Proving Temple's hypothesis for ¹A′, ³A′ and ³A″ in LiH₂³⁺ (isosceles triangle with apex angle 30°, R = 1.25 bohr)

Two electrons move in the continuum around fixed nuclei: Li and H(2) are each a distance R from H(1), at an angle of 30°, where R = 1.25. In atomic units Ĥ = h₁ + h₂ + 1/r₁₂, with h = −∇²/2 − 3/r_Li − 1/r_H(1) − 1/r_H(2). Energies omit the nuclear repulsion, 3/0.647 + 1/1.25 + 3/1.25 ≈ 7.84. The point group is Cs, with Li at (0.31, 0, 0), H(1) at (−0.83, −0.50, 0) and H(2) at (−0.10, 0.50, 0). In each of the sectors ¹A′ (totally symmetric), ³A′ and ³A″ (transforming like z), the levels are E₀ ≤ E₁ ≤ …, with each multiplet counted once. How much repulsion must a bound on E₁ keep for Temple's inequality to bound E₀?

Bounds are rounded outwards (lower ones and ρ down, upper ones up). Gaps and widths come from the printed numbers, and the gaps are rounded up.

For a normalized ψ of K symmetrized correlated Gaussians, λ = ⟨Ĥ⟩ is an upper bound and r = (Ĥ − λ)ψ is the residual. If λ < ρ ≤ E₁, then (Ĥ − E₀)(Ĥ − ρ) ≥ 0, which gives Temple's E₀ ≥ λ − ‖r‖²/(ρ − λ). Even with half its kinetic energy, h is certified to stay above −11.7. So with T the electrons' kinetic energy and any s > 0, Ĥ + c ≥ (T + s)/2 for c = 23.4 + s/2. Dividing the product by Ĥ + c discounts the residual's short wavelengths, and gives the weighted bound E₀ ≥ λ − μ(ρ + c)/(ρ − λ) for a certified μ ≥ 2⟨r|(T + s)⁻¹|r⟩. Both norms are rounded up far enough to cover the rounding of λ.

The states of h below −0.61 are counted by the eigenvalues above 1 of its Birman–Schwinger kernel. Expanding that in 1950 Sturmians, with a bound on the rest, shows that eigenvalue number 31 is at most 0.932, so there are only 30: 20×a′ + 10×a″. Gaussian orbitals |i⟩ approximate those, and 8×a′ + 4×a″ more, marked °, allow for correlation. Bounds on their residuals prove h ≥ Σ eᵢ|i⟩⟨i| − 0.61(1 − P), where P projects on all 42. These are the main ones used below, with their radius about the centre of charge, their mean inverse distance from each kind of centre (which shows where they sit) and their e:

orbital | √⟨r²⟩ | ⟨1/r_Li⟩ | ⟨1/r_H(1)⟩ | ⟨1/r_H(2)⟩ | e
1a′ | 0.603 | 3.03 | 0.83 | 1.64 | −6.856
2a′ | 1.18 | 1.10 | 1.34 | 1.03 | −3.151
3a′ | 1.23 | 1.05 | 0.83 | 1.27 | −2.848
1a″ | 1.35 | 0.97 | 0.69 | 0.89 | −2.539
4a′ | 1.8 | 0.92 | 0.51 | 0.72 | −2.232
5a′ | 2.1 | 0.64 | 0.73 | 0.61 | −1.511
2a″ | 2.3 | 0.54 | 0.56 | 0.52 | −1.379
7a′ | 2.7 | 0.51 | 0.55 | 0.47 | −1.359
3a″ | 2.4 | 0.52 | 0.46 | 0.53 | −1.321
9a′ | 2.9 | 0.49 | 0.41 | 0.53 | −1.287
4a″ | 3.1 | 0.47 | 0.38 | 0.44 | −1.212
7a″ | 4.5 | 0.30 | 0.31 | 0.30 | −0.776
21a′° | 3.1 | 0.74 | 0.50 | 0.99 | −0.292
24a′° | 2.4 | 0.97 | 1.49 | 0.78 | −0.114
12a″° | 2.3 | 0.92 | 0.85 | 0.83 | −0.111

Without repulsion a configuration has its bare energy, the sum of its e. A state with an electron outside P is only known to lie above −6.856 − 0.61 = −7.466, a ceiling on every bound from these orbitals. Bazley's projection restores part of the repulsion: by Cauchy–Schwarz, 1/r₁₂ is at least the operator that is (Q r₁₂ Q)⁻¹ on a set Q of configurations and 0 elsewhere, so that replacement lowers every level. A bound is set either by an eigenvalue of the matrix inside Q or by something left outside. Q starts from the lowest two configurations. Each later step adds the lowest one outside if that holds the bound down, and otherwise the one that gains most at that step. The first few give a certificate: with their bare energies D on a diagonal and a rounded matrix M ≥ Q r₁₂ Q, completing squares in D + M⁻¹ − x leaves as many negative ones as there are eigenvalues below x. That is done with the exact M⁻¹ and shown rounded, without terms under 0.0005, and rounding M and x can leave it a little below the table's row for the same configurations. The conclusions use each table's last row, and not these short certificates. Each table also shows how far below λ the two bounds on E₀ fall with that ρ, rounded up.

¹A′ has 28·29/2 (a′⊗a′) + 14·15/2 (a″⊗a″) = 511 configurations. With K = 256 (31 s), λ = −11.9216489, ‖r‖² = 0.351, s = 5, c = 25.9 and μ = 3.37×10⁻⁶.

added to Q | its bare energy | ρ set by | ρ | ρ − λ | Temple gap | weighted gap
nothing |  | 1a′ 2a′ | −10.007 | 1.9146489 | 0.184 | 0.0000280
(1a′)² | −6.856 − 6.856 = −13.712 | 1a′ 2a′ | −10.007 | 1.9146489 | 0.184 | 0.0000280
1a′ 2a′ | −6.856 − 3.151 = −10.007 | 1a′ 3a′ | −9.704 | 2.2176489 | 0.159 | 0.0000247
1a′ 3a′ | −6.856 − 2.848 = −9.704 | Q's matrix | −9.182 | 2.7396489 | 0.129 | 0.0000206
1a′ 7a′ | −6.856 − 1.359 = −8.215 | Q's matrix | −9.167 | 2.7546489 | 0.128 | 0.0000205
1a′ 5a′ | −6.856 − 1.511 = −8.367 | Q's matrix | −9.159 | 2.7626489 | 0.128 | 0.0000205
1a′ 24a′° | −6.856 − 0.114 = −6.970 | Q's matrix | −9.152 | 2.7696489 | 0.127 | 0.0000204
all 511 |  | Q's matrix | −9.056 | 2.8656489 | 0.123 | 0.0000199

Dropping the repulsion already gives ρ > λ. For the first three, with x = −9.184:

rows of M | rows of M⁻¹, to four decimals | diagonal of D + M⁻¹ − x
0.703  −0.133  −0.009 | 1.4524  0.1568  0.0210 | −3.0756
−0.133  1.242  −0.075 | 0.1568  0.8252  0.0536 | 0.0022
−0.009  −0.075  1.181 | 0.0210  0.0536  0.8503 | 0.3303

The quadratic form is about −3.076(v₁ − 0.051v₂ − 0.007v₃)² + 0.330(v₃ + 0.165v₂)² + 0.0011v₂². Outside Q nothing is below 1a′ 4a′ at −9.088, so E₁ ≥ −9.184, against the table's −9.182.

³A′ has 28·27/2 (a′⊗a′) + 14·13/2 (a″⊗a″) = 469 configurations. With K = 256 (43 s), λ = −9.19475, ‖r‖² = 0.418, s = 5, c = 25.9 and μ = 2.15×10⁻⁵.

added to Q | its bare energy | ρ set by | ρ | ρ − λ | Temple gap | weighted gap
nothing |  | 1a′ 3a′ | −9.704 | −0.50925 | no bound | no bound
1a′ 2a′ | −6.856 − 3.151 = −10.007 | Q's matrix | −9.279 | −0.08425 | no bound | no bound
1a′ 3a′ | −6.856 − 2.848 = −9.704 | 1a′ 4a′ | −9.088 | 0.10675 | 3.92 | 0.00339
1a′ 4a′ | −6.856 − 2.232 = −9.088 | Q's matrix | −8.948 | 0.24675 | 1.70 | 0.00148
1a′ 9a′ | −6.856 − 1.287 = −8.143 | Q's matrix | −8.935 | 0.25975 | 1.61 | 0.00141
3a′ 4a′ | −2.848 − 2.232 = −5.080 | Q's matrix | −8.927 | 0.26775 | 1.57 | 0.00137
1a′ 21a′° | −6.856 − 0.292 = −7.148 | Q's matrix | −8.923 | 0.27175 | 1.54 | 0.00135
all 469 |  | Q's matrix | −8.864 | 0.33075 | 1.27 | 0.00111

In this order it takes two configurations to lift ρ above λ. For the first three, with x = −8.948:

rows of M | rows of M⁻¹, to four decimals | diagonal of D + M⁻¹ − x
1.374  −0.052  −0.091 | 0.7315  0.0283  0.0399 | −0.3275
−0.052  1.328  0.011 | 0.0283  0.7541  −0.0034 | −0.0019
−0.091  0.011  1.660 | 0.0399  −0.0034  0.6046 | 0.4646

The quadratic form is about 0.465(v₃ + 0.086v₁ − 0.007v₂)² − 0.331(v₁ − 0.086v₂)² + 0.0006v₂². Outside Q nothing is below 1a′ 5a′ at −8.367, so E₁ ≥ −8.948.

³A″ has 28·14 (a′⊗a″) = 392 configurations. With K = 256 (65 s), λ = −8.598473, ‖r‖² = 0.501, s = 5, c = 25.9 and μ = 2.12×10⁻⁵.

added to Q | its bare energy | ρ set by | ρ | ρ − λ | Temple gap | weighted gap
nothing |  | 1a′ 2a″ | −8.235 | 0.363473 | 1.38 | 0.001031
1a′ 1a″ | −6.856 − 2.539 = −9.395 | 1a′ 2a″ | −8.235 | 0.363473 | 1.38 | 0.001031
1a′ 2a″ | −6.856 − 1.379 = −8.235 | 1a′ 3a″ | −8.177 | 0.421473 | 1.19 | 0.000892
1a′ 3a″ | −6.856 − 1.321 = −8.177 | 1a′ 4a″ | −8.068 | 0.530473 | 0.945 | 0.000713
1a′ 4a″ | −6.856 − 1.212 = −8.068 | Q's matrix | −7.789 | 0.809473 | 0.619 | 0.000475
1a′ 7a″ | −6.856 − 0.776 = −7.632 | Q's matrix | −7.781 | 0.817473 | 0.613 | 0.000470
1a′ 12a″° | −6.856 − 0.111 = −6.967 | Q's matrix | −7.774 | 0.824473 | 0.608 | 0.000467
all 392 |  | Q's matrix | −7.761 | 0.837473 | 0.599 | 0.000460

Dropping the repulsion already gives ρ > λ. For the first three, with x = −7.789:

rows of M | rows of M⁻¹, to four decimals | diagonal of D + M⁻¹ − x
1.406  −0.139  −0.026 | 0.7157  0.0440  0.0081 | −0.8903
−0.139  2.260  0.001 | 0.0440  0.4452  0.0003 | −0.0008
−0.026  0.001  2.296 | 0.0081  0.0003  0.4356 | 0.0476

The quadratic form is about −0.890(v₁ − 0.049v₂ − 0.009v₃)² + 0.0477(v₃ + 0.015v₂)² + 0.0014v₂². Outside Q nothing is below 1a′ 4a″ at −8.068, so E₁ ≥ −8.068.

Below, E₀ is enclosed by λ and the smallest gap. Separate Ritz calculations bound E₁ from above. The width of E₀'s enclosure is given relative to the ionization energy (the ion's ground energy, from a separate trial function, less this level's upper bound: −6.854 + 11.921 = 5.067 for ¹A′, −6.854 + 9.194 = 2.340 for ³A′, −6.854 + 8.598 = 1.744 for ³A″).

sector | leading configurations of E₀ → E₁ (uncertified) | E₀ | width | E₁ | E₁ − E₀
¹A′ | (1a′)² (97%) → 1a′ 2a′ (89%) | [−11.9216688, −11.9216489] | 0.00039% | [−9.056, −9.008] | [2.865, 2.914]
³A′ | 1a′ 2a′ (97%) → 1a′ 3a′ (96%) | [−9.19586, −9.19475] | 0.047% | [−8.864, −8.848] | [0.330, 0.348]
³A″ | 1a′ 1a″ (96%) → 1a′ 2a″ (91%) | [−8.598933, −8.598473] | 0.026% | [−7.761, −7.747] | [0.837, 0.852]

The second Ritz value of ψ's Gaussians, −8.991 in ¹A′, −8.819 in ³A′ and −7.706 in ³A″, is above E₁ and would be a false ρ. The lowest triplet is ³A′, as the same methods give ³A″ ≥ −8.598933.